Four spin-polarized electrons on Haldane's sphere at 2l = 12 with softened Coulomb repulsion in the n = 1 level

N = 4 spin-polarized electrons share the 13 orbitals of one Landau level on a sphere, a finite shell with l = 6. That is the value 2l = (7/2) N − 2 of Jain's ν = 2/7 state. With n_m the number of pairs of angular momentum 2l − m (m odd), and Haldane's pseudopotentials V_m as coefficients,
H = 0.3306 n₁ + 0.2915 n₃ + 0.2628 n₅ + 0.244 n₇ + 0.2326 n₉ + 0.2269 n₁₁.
These are the rounded values for 1/√(r² + 4) (in units of e²/εℓ) in the n = 1 Landau level, with r the chord in magnetic lengths ℓ and radius √5. There is no neutralizing background. Bound the ground-state energy E.

Bounds are rounded outwards (lower ones down, upper ones up), and the certificate's constant down. Gaps come from the printed numbers.

The 6 numbers n_m ≥ 0 sum to 6. Spread evenly over the pair states they give 1.69825, the mean energy of all 715 states. The occupations 1000000111000 of the L_z orbitals give E ≤ 1.62167. An unrestricted determinant (60 ms) gives E ≤ 1.60493. The best vector in 43 occupation states (10 ms) gives E ≤ 1.58212. Gaps to the best upper bound are given as shares of the 0.11613 gained below that mean.

Minimizing ⟨H⟩ over mean n_m, under conditions that every state obeys, bounds E from below. The rank-k density multipole has the square G_k = 4 + 2 Σ R_k(m) n_m ≥ 0, where the 6j symbol in R_k(m) = 13(−1)^m{6 6 12−m; 6 6 k} makes it a polynomial in x = (12 − m)(13 − m)/84 − 1: R₁ = x, R₂ = (84 x² + x − 28)/55.
With G₁ alone, the minimum 1.57680 has n₅ = 6, where R₁ ≈ −0.333 and G₁ = 0. Dually, with rounded multipliers, every V_m ≥ 0.2830 + 0.0607 R₁, and Σ R_k n_m ≥ −2, so E ≥ 6·0.2830 − 2·0.0607 ≥ 1.57660.
With G₁ and G₂ alone, the minimum 1.57735 has n₁ ≈ 0.0433, n₅ ≈ 5.83 and n₇ ≈ 0.127, where R₂ ≈ 0, −0.345, 0.110 and G₁ = G₂ = 0. Dually, again with rounded multipliers, every V_m ≥ 0.2894 + 0.0720 R₁ + 0.0077 R₂, so E ≥ 6·0.2894 − 2·0.0797 ≥ 1.57700.
With G₁, …, G₅ alone, the minimum 1.57756 has n₃ ≈ 0.186, n₅ ≈ 5.57 and n₇ ≈ 0.243, where R₅ ≈ 0.263, −0.377, 0.211 and G₁ = G₅ = 0.
With G₁, …, G₁₀ alone, the minimum 1.57803 has n₃ ≈ 0.301, n₅ ≈ 5.31 and n₇ ≈ 0.393, where R₉ ≈ −0.139, −0.389, 0.263 and G₁ = G₉ = 0.
Each row gives the bound, and the multipole that its minimum violates most, both from unrounded n_m.
conditions | E ≥ | gap | worst multipole | time
G_k, k ≤ 1 | 1.57680 | 4.6% | G₉ = −0.66 | <1 ms
G_k, k ≤ 2 | 1.57735 | 4.1% | G₉ = −0.46 | <1 ms
G_k, k ≤ 3 | 1.57735 | 4.1% | G₉ = −0.46 | <1 ms
G_k, k ≤ 4 | 1.57735 | 4.1% | G₉ = −0.46 | <1 ms
G_k, k ≤ 5 | 1.57756 | 3.9% | G₉ = −0.25 | <1 ms
G_k, k ≤ 6 | 1.57756 | 3.9% | G₉ = −0.25 | <1 ms
G_k, k ≤ 8 | 1.57756 | 3.9% | G₉ = −0.25 | <1 ms
G_k, k ≤ 10 | 1.57803 | 3.5% | all ≥ 0 | <1 ms
Onsager's choice, subtracting the potential's own multipole expansion, gives 1.57390 (gap 7.1%).

A rounded certificate for the full linear program subtracts
0.0343 G₁ + 0.0019 G₉
from H, leaving the constant −0.144800 and pair energies ≥ 0.287102. So E ≥ 6·0.287102 − 0.144800 ≥ 1.57781. The best trial state's excess of 0.00431 over that sits, by unrounded values, in G₉ (72%), n₉ (21%) and n₅ (3%), with the other 4% in smaller terms. The unrounded certificate, which isn't printed, proves the stronger 1.57803.

For cubic O, O†O + OO† has no three-body part, so it constrains the n_m too. Its positivity for O = a†a†a† (T1: 13 blocks up to 2×2, 20 ms) leaves the bound as it is. Adding O = a†a†a (T2: 17 blocks up to 6×6, 50 ms) gives 1.58191 (gap 0.18%). In all, 1.58191 ≤ E ≤ 1.58212, with the lower bound from the run with T2, whose own certificate isn't printed.

The mean n_m at each optimum, and the structure factor from all the unrounded n_m (uncertified):
m | x | spread evenly | linear program | + T1, T2 | best trial
1 | 0.57 | 1.77 | 0 | 0.00 | 0.01
3 | 0.07 | 1.46 | 0.30 | 1.18 | 1.19
5 | −0.33 | 1.15 | 5.31 | 3.38 | 3.38
7 | −0.64 | 0.85 | 0.39 | 1.28 | 1.22
9 | −0.86 | 0.54 | 0 | 0.16 | 0.19
11 | −0.98 | 0.23 | 0 | 0.00 | 0.02
G_k/4 for k = 1, …, 12, linear program: 0, 0.03, 2.13, 1.14, 0.08, 1.21, 1.77, 0.79, 0, 0.20, 0.70, 0.95.
+ T1, T2: 0.00, 0.24, 1.79, 1.03, 0.68, 1.11, 1.14, 0.79, 0.42, 0.33, 0.59, 0.89.
Best trial: 0.00, 0.25, 1.77, 1.05, 0.67, 1.10, 1.15, 0.78, 0.41, 0.35, 0.59, 0.88.

Adding ⟨H⟩ ≤ 1.58214 (just above the upper bound) and extremizing each quantity proves that every ground state has ⟨n₁⟩ ≤ 0.12, 0.84 ≤ ⟨n₃⟩ ≤ 1.28, 6.97 ≤ ⟨G₃⟩ ≤ 7.32 and G₁ ≤ 0.0065. As L(L + 1) = 42 G₁, its angular momentum is L = 0, out of a possible 18.